Casimir bounds for Fe₃Cr as a centred triangle

Site 1 is Cr³⁺ (s = 3/2); sites 2, 3, 4 are Fe³⁺ (s = 5/2). H = Σ J Sᵢ·Sⱼ over 6 bonds (model values, cm⁻¹):
J = 20 on 1–2, 1–3, 1–4
J = 4 on 2–3, 2–4, 3–4
Bound E₀, the lowest of its 864 energies, by splitting H into solvable pieces.

Bounds are rounded outwards (lower ones down, upper ones up). Gaps come from the printed bounds.

If H is a sum of pieces, E₀ is at least the sum of their lowest eigenvalues. S(A) sums the spins on the sites A, so S(A)² = Σ s(s+1) + 2Σ Sᵢ·Sⱼ. Two such spins of sizes a and b, coupled to c (written a ⊗ b → c), have S(A)·S(B) = [c(c+1) − a(a+1) − b(b+1)]/2. Images are under the 6 symmetries generated by (3 4) and (2 3).

Minimizing each bond, E₀ ≥ −3×20×(3/2)×(5/2 + 1) − 3×4×(5/2)×(5/2 + 1) = −420. That would need S₂·S(1,3,4) = −5.25 − 2×8.75 = −22.75, below its minimum −18.75.

A star is a site with some of its neighbours. A linear program shares the couplings among stars:
  18 S₁·S(2,3,4) ≥ −18×(3/2)×(15/2 + 1) = −229.5
  2 S₂·S(1,3,4) ≥ −2×(5/2)×(13/2 + 1) = −37.5; likewise S₃·S(1,2,4) and S₄·S(1,2,3)
Pairs in several pieces get their full J: 18 + 2 = 20 on 1–2; 2×2 = 4 on 2–3 (and pairs equivalent by symmetry). So E₀ ≥ −229.5 − 3×37.5 = −342. No weights do better: ⟨Sᵢ·Sⱼ⟩ = −4.25 on 1–2, 1–3, 1–4; −7.25 on 2–3, 2–4, 3–4 obeys all such inequalities at this energy. But it makes S(1,2,3,4)² = 30 + 2×(−3×4.25 − 3×7.25) = −39, below its minimum 0.

Adding triangles and tetrahedra:
  16 S₁·S(2,3,4) ≥ −16×(3/2)×(15/2 + 1) = −204
  2 S(1,2,3,4)² ≥ 0
Pairs in several pieces get their full J: 16 + 4 = 20 on 1–2. Subtract the squares' s(s+1) terms, 2×3.75 + 6×8.75 = 60. So E₀ ≥ −204 − 60 = −264. Bicliques such as S(1,2)·S(3,4) gain nothing.

S(A)², S(B)² and S(A)·S(B) commute, so mixed pieces are solvable too, bonded or not:
  20 S₁·S(2,3,4) + 2 S(2,3,4)² is least at 3/2 ⊗ 15/2 → 6: 20×(−12.75) + 2×63.75 = −127.5
Subtract the squares' s(s+1) terms, 6×8.75 = 52.5. So E₀ ≥ −127.5 − 52.5 = −180.

Any state's mean energy bounds E₀ from above. A collinear state with 2, 3, 4 down frustrates 2–3, 2–4, 3–4 and gives −3×75 + 3×25 = −150. In a coupled state Sᵢ acts as gᵢS(A) (projection theorem), with g = 1 at first. Joining A to B adds the energy K times the product S(A)·S(B), where K = Σ J gᵢgⱼ over the bonds between them:
  Align S(2,3,4) to 15/2: g = 1/3, inner bonds 3×4×6.25 = 75.
  S₁ with S(2,3,4), 3/2 ⊗ 15/2 → 6: product (42 − 3.75 − 63.75)/2 = −12.75, K = 3×20×(1/3) = 20, energy −255.
So E₀ ≤ 75 − 255 = −180, with S = 6.

method | certified E₀ | relative gap to −180.00
6 bonds | ≥ −420.00 | 133%
+ 16 stars | ≥ −342.00 | 90%
+ 5 triangles and tetrahedra | ≥ −264.00 | 47%
+ 3 bicliques | ≥ −264.00 | 47%
1 piece as above | ≥ −180.00 | 0
SDP, ⟨O†O⟩ ≥ 0 for O linear in the spins (2 moments, <0.1 s) | ≥ −238.70 | 33%
SDP, O quadratic (8 moments, <0.1 s) | ≥ −180.51 | 0.28%
collinear | ≤ −150.00 | 17%
coupled | ≤ −180.00 | 0

The bounds meet: E₀ = −180 cm⁻¹ exactly, and the coupled state minimizes every piece of the last split at once.